Cutting an eight-site piece of the triangular lattice into fragments: lower bounds in the Hubbard model

The sites, with one orbital each, lie on a triangular grid:

 1   2       3
   4   5   6
     7       8

The 10 nearest-neighbour bonds are 1–2, 4–5–6, 1–4, 2–4, 2–5, 3–6, 4–7, 5–7 and 6–8. The Hamiltonian is H = −t Σ hᵢⱼ + U Σ nᵢ↑nᵢ↓, where hᵢⱼ = Σσ (c†ᵢσ cⱼσ + h.c.) hops along a bond. Here t = 1 and U = 8, so energies are in units of t.

We bound E₀, the lowest energy of this finite lattice model with 10 electrons, using interacting pieces of at most five sites.

Bounds are rounded outwards (lower ones down, upper ones up). Gaps and percentages come from the printed numbers.

From above, the best determinant found, which breaks spin symmetry with |n↑ − n↓| up to 0.93, gives 11.337 and a Lanczos vector of spin 0 over 3136 determinants gives E₀ ≤ 10.488, with a hopping energy of −6.64. For a lower bound, put xᵢ = nᵢ − 1 and qᵢ = xᵢ²/2. Since Σxᵢ = 2, the on-site terms equal 8Σqᵢ + 8, and any multiple μ(Σxᵢ − 2) can be subtracted. If H is cut into pieces, E₀ is at least the sum of their lowest eigenvalues, each taken over all electron numbers N and spins S (Anderson's bound).

Start with the bonds. Each term is shared equally among those of the 10 pieces that contain it. Here μ = 4.2, which leaves a constant of 16.4. Like pieces share a row.

piece | how many | N, S | energy ≥
−h₁₂ + 4q₁ + (8/3)q₂ − 2.1x₁ − 1.4x₂ | 1 | 3, 1/2 | −1.084
−h₁₄ + 4q₁ + 2q₄ − 2.1x₁ − 1.05x₄ | 3 | 3, 1/2 | −1.076
−h₂₄ + (8/3)q₂ + 2q₄ − 1.4x₂ − 1.05x₄ | 3 | 2, 0 | −1.158
−h₃₆ + 8q₃ + (8/3)q₆ − 4.2x₃ − 1.4x₆ | 2 | 3, 1/2 | −1.136
−h₄₅ + 2(q₄ + q₅) − 1.05(x₄ + x₅) | 1 | 2, 0 | −1.237

So E₀ ≥ 16.4 − 1.084 − 3×1.076 − 3×1.158 − 2×1.136 − 1.237 = 5.105. The pieces' ground states disagree: ⟨q₂⟩ is 0.126 in {2, 4} but 0.246 in {1, 2} (the symmetry-averaged trial state has 0.131). Moving a little of a term to the piece where it contributes the higher energy raises the sum.

The next table tunes the shares, then adds a free-electron piece that spans the whole graph (its minimum is −Σ|one-electron levels|), and then lets overlapping pieces trade terms Sᵢ·Sⱼ, xᵢxⱼ and longer hops that cancel in the sum. Each entry has its own tuned μ. A piece that lies inside a larger one is dropped. A linking piece is a bond that those rings miss, with its neighbours if that makes at most six.

pieces | how many | sites in each | equal | tuned | free piece | trades | gap/hopping energy | seconds
bonds | 10 | 2 | 5.160 | 5.449 | 8.018 | 8.018 | 37% | 0.8
stars (a site and its neighbours) | 3 | 4–5 | 9.803 | 10.244 | 10.244 | 10.289 | 3.0% | 1.2
connected triples | 14 | 3 | 7.637 | 9.222 | 9.223 | 9.404 | 16% | 3.6
triangles with linking pieces | 4 | 3–4 | 9.390 | 9.549 | 9.549 | 9.570 | 14% | 0.8
connected sets of four | 17 | 4 | 8.363 | 9.834 | 9.834 | 10.109 | 5.7% | 5.5
fused triangles (joined in pairs where they share a bond) with linking pieces | 3 | 4 | 9.684 | 9.812 | 9.812 | 9.963 | 7.9% | 0.4

For the stars, the three steps remove 64%, 0% and 7% of the equal shares' gap.

Here is a whole certificate on the stars, with the shares from the column “trades” rounded. Here μ = 3.49, which leaves a constant of 14.98. One piece is left with no terms. A piece's slack is its mean in the trial state less its bound.

piece | copies | N, S | energy ≥ | slack
−(h₁₂ + h₁₄) − 0.75h₂₄ − 0.64h₂₅ + 0.05h₂₇ − 0.57h₄₅ − 0.63h₄₇ − 0.52h₅₇ + 8q₁ + 6.37q₂ + 6.67q₄ + 2.06q₅ + 5.15q₇ − 3.49x₁ − 2.53x₂ − 2.82x₄ − 0.75x₅ − 2.25x₇ + 0.13x₂x₄ − 0.77x₂x₅ − 0.04x₂x₇ − 0.3x₄x₅ + 0.31x₄x₇ − 0.55x₅x₇ − 0.05S₂·S₄ − 0.16S₂·S₅ + 0.06S₄·S₅ − 0.13S₄·S₇ + 0.22S₅·S₇ | 1 | 6, 0 | −2.061 | 0.049
−0.25h₂₄ − 0.36h₂₅ − 0.05h₂₇ − 0.43h₄₅ − 0.37h₄₇ − 0.39h₅₆ − 0.48h₅₇ + 1.63q₂ + 1.33q₄ + 5.01q₅ + 0.6q₆ + 2.85q₇ − 0.96x₂ − 0.67x₄ − 2.25x₅ − 0.27x₆ − 1.24x₇ − 0.13x₂x₄ + 0.77x₂x₅ + 0.04x₂x₇ + 0.3x₄x₅ − 0.31x₄x₇ − 0.02x₅x₆ + 0.55x₅x₇ + 0.05S₂·S₄ + 0.16S₂·S₅ − 0.06S₄·S₅ + 0.13S₄·S₇ − 0.4S₅·S₆ − 0.22S₅·S₇ | 1 | 6, 1 | −1.109 | 0.097
−(h₃₆ + h₆₈) − 0.61h₅₆ + 8(q₃ + q₈) + 0.93q₅ + 7.4q₆ − 3.49(x₃ + x₈) − 0.49x₅ − 3.22x₆ + 0.02x₅x₆ + 0.4S₅·S₆ | 1 | 6, 0 | −1.524 | 0.057

So E₀ ≥ 14.98 − 2.061 − 1.109 − 1.524 = 10.286. The slacks add up to 0.203, which is this certificate's gap up to rounding, and 48% of that lies in the piece on {2, 4, 5, 6, 7}. The best entry in the table of all the cuts gives 10.289 ≤ E₀ ≤ 10.488.